Six particles with springs and Coulomb repulsion: the lowest level of each permutation symmetry

Six particles of equal mass move in the three-dimensional continuum at zero total momentum, with H = Σpᵢ²/2m + Σv(rᵢⱼ) over 15 pairs and v(r) = r² + 0.5/r. Units are ħ = m = 1. Functions of their positions are sorted by Young diagrams, from the symmetric [6] to the antisymmetric [1,1,1,1,1,1]. Bound the bottom E of the spectrum for each diagram. Which orderings follow?

Bounds and ranges are rounded outwards (lower ends down, upper ends up); error margins can move even an exact value by one in its last digit. Gaps come from the printed numbers.

Pairs. At zero total momentum H is the sum over pairs of ap² + v with a = 2/6 (Hall–Post), so an even pair is above that operator's lowest even level, and an odd pair above its lowest odd one. These are at least 2.422 and 3.368. On average, even pairs outnumber odd ones by the diagram's content, Σ(column − row).
Stars. H is also half the sum, over each choice of a central particle, of the others moving independently around it in ap² + v with a = 1/5 (Lévy-Leblond). They must fill its levels as if each column of the diagram were one kind of fermion. Let Fₙ be the sum of the lowest n states; labels such as 1p count the levels within a partial wave. A column of length n then contributes [(6 − n)Fₙ + nFₙ₋₁]/2. The lowest states are at or above 2.102 (1s), 2.777 (1p ×3) and 3.571 (1d ×5).
diagram | content | even, odd pairs | pairs: E ≥
[6] | 15 | 15, 0 | 36.33
[5,1] | 9 | 12, 3 | 39.16
[4,2] | 5 | 10, 5 | 41.06
[4,1,1] | 3 | 9, 6 | 42.00
[3,3] | 3 | 9, 6 | 42.00
[3,2,1] | 0 | 7.5, 7.5 | 43.42
[3,1,1,1] | −3 | 6, 9 | 44.84
[2,2,2] | −3 | 6, 9 | 44.84
[2,2,1,1] | −5 | 5, 10 | 45.79
[2,1,1,1,1] | −9 | 3, 12 | 47.68
[1,1,1,1,1,1] | −15 | 0, 15 | 50.52
Stars beat pairs for none of these; for [1,1,1,1,1,1] they give 3 F₅ ≥ 42.01.

Upper bounds come from one determinant for each column, a product that has exactly that symmetry because the columns fill nested sets of oscillator orbitals, the lowest being exp(−r²/2s), filled in the order x, y, z, xx, xy, xz, yy, …. With Q quanta, their internal kinetic energy is (Q + 7.5)/2s, and their potential energy is a sum of Talmi integrals Iₖ, the means of v in the densities r²ᵏ exp(−r²/2s). As v is convex in r², any tangent α + λr² lies below it, and that solvable problem bounds E from the same side (envelope theory). The gap to the best lower bound is relative to the trial state's kinetic energy.
diagram | Q | ⟨V⟩ | s | E ≤ | envelope: E ≥ | gap
[6] | 0 | 15I₀ | 0.35 | 36.58 | 33.74 | 2.3%
[5,1] | 1 | 12I₀ + 3I₁ | 0.339 | 39.42 | 36.78 | 2.1%
[4,2] | 2 | (39/4)I₀ + (9/2)I₁ + (3/4)I₂ | 0.331 | 42.34 | 39.88 | 8.9%
[4,1,1] | 2 | 9I₀ + 6I₁ | 0.331 | 42.24 | 39.88 | 1.7%
[3,3] | 3 | (33/4)I₀ + (9/2)I₁ + (9/4)I₂ | 0.325 | 45.35 | 43.03 | 14%
[3,2,1] | 3 | 7I₀ + 7I₁ + I₂ | 0.325 | 45.17 | 43.03 | 11%
[3,1,1,1] | 3 | 6I₀ + 9I₁ | 0.324 | 45.03 | 43.03 | 1.2%
[2,2,2] | 4 | 5I₀ + 8I₁ + 2I₂ | 0.319 | 48.09 | 46.21 | 10%
[2,2,1,1] | 4 | (17/4)I₀ + (19/2)I₁ + (5/4)I₂ | 0.319 | 47.99 | 46.21 | 9.9%
[2,1,1,1,1] | 5 | (23/8)I₀ + (95/8)I₁ − (19/8)I₂ + (21/8)I₃ | 0.315 | 51.09 | 49.43 | 8.4%
[1,1,1,1,1,1] | 7 | (29/2)I₁ − 5I₂ + (11/2)I₃ | 0.309 | 57.18 | 55.94 | 5.3%

What follows. The bounds order 50 of the 55 pairs of diagrams, through chains of these steps: [6] is below [5,1]; [5,1] is below [4,2] and [4,1,1]; [4,2] and [4,1,1] are below [3,3], [3,2,1] and [3,1,1,1]; [3,3], [3,2,1] and [3,1,1,1] are below [2,2,2] and [2,2,1,1]; [2,2,2] and [2,2,1,1] are below [2,1,1,1,1]; [2,1,1,1,1] is below [1,1,1,1,1,1]. Among them are [4,1,1] < [3,3] and [3,1,1,1] < [2,2,2], where neither diagram comes from the other by moving boxes downwards. The step from [6] to [5,1] costs between 2.58 and 3.09.